A quantum Hall bilayer at total filling 4/5 of graphene's N = 1 Landau level, with bare Coulomb repulsion

Spin-polarized electrons, half in each of two infinite planes, are confined to graphene's N = 1 Landau level, at total filling ν = 4/5, with no tunnelling. Lengths are in magnetic lengths ℓ, and energies in e²/ℓ. The pair potential is v(r) = 1/r, with transform v̂(k) = 2π/k. The level's form factor is F = 1 − (1/4)x, with x = k². Between the layers it is v_o = v(√(r² + d²)), for separations d = 0.2, 0.8 and 3. We bound ε, the least interaction energy per particle less the uniform mean field, in this projected model.

Bounds are rounded outwards: lower ones and their terms down, and upper ones (the trial states' energies) up. Gaps and percentages come from the printed numbers.

A particle has on average aₘ ≥ 0 partners of relative angular momentum m in its own layer, and bₘ ≥ 0 in the other. The guiding centres Rⱼ have three nonnegative structure factors s = ⟨|Σⱼσⱼ exp(ik·Rⱼ)|²⟩/N, averaged over angles. In s₊, σ = 1 and the mean density's peak is removed; in s₋, σ = ±1 by layer; and in sₓ, σ flips the layer. With [f] = ∫s f exp(−x/2) dx, x = k² and Laguerre's Lₘ(x),

aₘ = 4/5 − 2(−1)ᵐ + ([Lₘ]₊ + [Lₘ]₋)/2, bₘ = 4/5 + ([Lₘ]₊ − [Lₘ]₋)/2, [Lₘ]ₓ = (−1)ᵐ(2 − bₘ).

The last relation holds because swapping a pair's labels is, by the statistics, swapping its positions. Likewise aₘ = 0 for even m. With U_± = F²(v̂ ± v̂_o)/(8π), ε = ε₀ + ([U₊]₊ + [U₋]₋)/2, where ε₀ = −½∫(U₊ + U₋) exp(−x/2) dx = −0.4309, rounded down. Since s ≥ 0, any W ≤ U has [W] ≤ [U], and any Y ≥ 0 has [Y] ≥ 0. A certificate is a W whose moment the constraints bound from below. Interval arithmetic proves each inequality for all x > 0.

d = 0.2.
W₊ = 0.026965L₀ + 0.01083L₁ + 0.005355L₂ + 0.00006L₃ = 0.04321 − 0.02172x + 0.005535x²/2 − 0.00006x³/6 ≤ U₊
W₋ = 0.026805L₀ + 0.01087L₁ + 0.005225L₂ + 0.00018L₃ = 0.04308 − 0.02186x + 0.005765x²/2 − 0.00018x³/6 ≤ U₋
Y = 0.00013L₀ − 0.00004L₁ + 0.00005L₂ − 0.00012L₃ = 0.00002 + 0.0003x − 0.00031x²/2 + 0.00012x³/6 ≥ 0

x | 0.5 | 1 | 2 | 3 | 4 | 7 | 10 | 13.5
U₊ | 0.5057 | 0.2558 | 0.0775 | 0.0154 | 0 | 0.0845 | 0.2724 | 0.5679
W₊ | 0.0330 | 0.0242 | 0.0108 | 0.0027 | −0.00003 | 0.0233 | 0.0928 | 0.2298
U₋ | 0.0357 | 0.0255 | 0.0109 | 0.0026 | 0 | 0.0218 | 0.0834 | 0.1997
W₋ | 0.0329 | 0.0241 | 0.0107 | 0.0026 | −0.0002 | 0.0210 | 0.0827 | 0.1995
Y | 0.0001 | 0.0002 | 0.0002 | 0.0001 | 0.00002 | 0.0014 | 0.0075 | 0.0250

So [W₊]₊ + [W₋]₋ − [Y]ₓ = 0.08414 − 0.08642ν + 0.00029b₀ + 0.0217a₁ + 0.00018b₂ + 0.00024a₃, and ε ≥ −0.4309 + 0.0075 = −0.4234.

d = 0.8.
W₊ = 0.0656L₀ + 0.02555L₁ + 0.0117L₂ − 0.0008L₄ = 0.10205 − 0.04575x + 0.0069x²/2 + 0.0032x³/6 − 0.0008x⁴/24 ≤ U₊
W₋ = 0.0642L₀ + 0.02555L₁ + 0.0108L₂ − 0.0008L₄ = 0.09975 − 0.04395x + 0.006x²/2 + 0.0032x³/6 − 0.0008x⁴/24 ≤ U₋

x | 0.5 | 1 | 2.5 | 2.8 | 3.8 | 9.1 | 9.4 | 9.7
U₊ | 0.4244 | 0.2038 | 0.0285 | 0.0170 | 0.0004 | 0.1468 | 0.1614 | 0.1765
W₊ | 0.0801 | 0.0603 | 0.0163 | 0.0107 | 0.0003 | 0.1447 | 0.1596 | 0.1745
U₋ | 0.1169 | 0.0774 | 0.0160 | 0.0099 | 0.0003 | 0.1227 | 0.1358 | 0.1495
W₋ | 0.0786 | 0.0593 | 0.0157 | 0.0099 | −0.0016 | 0.1216 | 0.1344 | 0.1474

So [W₊]₊ + [W₋]₋ = 0.1992 − 0.2041ν + 0.0014b₀ + 0.0511a₁ + 0.0009b₂, and ε ≥ −0.4309 + 0.0179 = −0.4130.

d = 3.
W₊ = 0.0813L₀ + 0.0321L₁ + 0.01275L₂ − 0.0013L₄ = 0.12485 − 0.0524x + 0.00495x²/2 + 0.0052x³/6 − 0.0013x⁴/24 ≤ U₊
W₋ = 0.0812L₀ + 0.0321L₁ + 0.01275L₂ − 0.0013L₄ = 0.12475 − 0.0524x + 0.00495x²/2 + 0.0052x³/6 − 0.0013x⁴/24 ≤ U₋

x | 0.5 | 1 | 1.9 | 2.9 | 3 | 4 | 9 | 9.1
U₊ | 0.3031 | 0.1476 | 0.0508 | 0.0112 | 0.0091 | 0 | 0.1302 | 0.1347
W₊ | 0.0994 | 0.0757 | 0.0395 | 0.0110 | 0.0089 | −0.0036 | 0.1301 | 0.1346
U₋ | 0.2382 | 0.1336 | 0.0492 | 0.0110 | 0.0090 | 0 | 0.1302 | 0.1347
W₋ | 0.0993 | 0.0756 | 0.0394 | 0.0109 | 0.0088 | −0.0037 | 0.1300 | 0.1345

So [W₊]₊ + [W₋]₋ = 0.2424 − 0.2497ν + 0.0001b₀ + 0.0642a₁, and ε ≥ −0.4309 + 0.0213 = −0.4096.

Upper bounds come from Hartree–Fock states. In a coherent one every electron is in the layers' even superposition, and in a staggered one each layer has its own shifted copy of the pattern.

State | d = 0.2 | d = 0.8 | d = 3
coherent uniform occupation | −0.326 | −0.288 | −0.229
coherent stripes | −0.369 (period 5) | −0.328 (period 5.1) | −0.262 (period 5.2)
coherent triangular Wigner crystal | −0.380 (of holes) | −0.338 (of holes) | −0.269 (of holes)
coherent triangular crystal of 2-particle bubbles | −0.357 (of holes) | −0.319 (of holes) | −0.256 (of holes)
staggered stripes | −0.357 (period 8.6) | −0.335 (period 4.6) | −0.331 (period 4.2)
staggered triangular Wigner crystal | −0.355 | −0.354 | −0.354
staggered square Wigner crystal | −0.356 | −0.353 | −0.352
staggered square crystal of 2-particle bubbles | −0.356 | −0.339 | −0.324

Optimized lower bounds follow, first from the pair constraints up to a given m, and last with one group of them left out.

Constraints | d = 0.2 | d = 0.8 | d = 3 | Time
s ≥ 0 alone | −0.431 | −0.431 | −0.431 | –
m ≤ 1 | −0.430 | −0.428 | −0.427 | 0.09 s
m ≤ 3 | −0.424 | −0.416 | −0.413 | 0.1 s
m ≤ 5 | −0.423 | −0.413 | −0.410 | 0.1 s
m ≤ 7 | −0.423 | −0.413 | −0.410 | 0.2 s
m ≤ 11 | −0.423 | −0.412 | −0.409 | 0.3 s
m ≤ 15 | −0.423 | −0.412 | −0.409 | 0.5 s
m ≤ 19 | −0.423 | −0.412 | −0.409 | 0.6 s
m ≤ 19 without the statistics' zeros | −0.423 | −0.415 | −0.413 | –
m ≤ 18 without aₘ ≥ 0 | −0.429 | −0.427 | −0.426 | –
m ≤ 19 without bₘ ≥ 0 | −0.423 | −0.413 | −0.409 | –
m ≤ 19 without sₓ ≥ 0 | −0.423 | −0.412 | −0.409 | –

With gaps relative to the best trial energy:
At d = 0.2, −0.423 ≤ ε ≤ −0.380 (11%).
At d = 0.8, −0.412 ≤ ε ≤ −0.354 (16%).
At d = 3, −0.409 ≤ ε ≤ −0.354 (16%).

The first amplitudes at the relaxations' optima are uncertified, and 0 means under 0.0005.

m | 0 | 1 | 2 | 3 | 4 | 5 | 6 | 7
pseudopotential Vₘ in a layer | 0.706 | 0.492 | 0.376 | 0.293 | 0.252 | 0.225 | 0.205 | 0.189
d = 0.2, Vₘ across | 0.648 | 0.467 | 0.363 | 0.292 | 0.251 | 0.224 | 0.205 | 0.189
d = 0.2, aₘ | 0 | 0 | 0 | 2.46 | 0 | 2.78 | 0 | 1.08
d = 0.2, bₘ | 0 | 2.40 | 0 | 2.04 | 0.14 | 0 | 0 | 0
d = 0.8, Vₘ across | 0.512 | 0.400 | 0.328 | 0.278 | 0.244 | 0.220 | 0.201 | 0.187
d = 0.8, aₘ | 0 | 0 | 0 | 2.12 | 0 | 4.05 | 0 | 0.38
d = 0.8, bₘ | 0 | 2.42 | 0.38 | 1.16 | 0.45 | 0 | 0 | 0
d = 3, Vₘ across | 0.269 | 0.243 | 0.222 | 0.205 | 0.191 | 0.180 | 0.170 | 0.161
d = 3, aₘ | 0 | 0 | 0 | 2.04 | 0 | 4.32 | 0 | 0.12
d = 3, bₘ | 0 | 2.28 | 1.33 | 0 | 0 | 0.23 | 0.56 | 0.78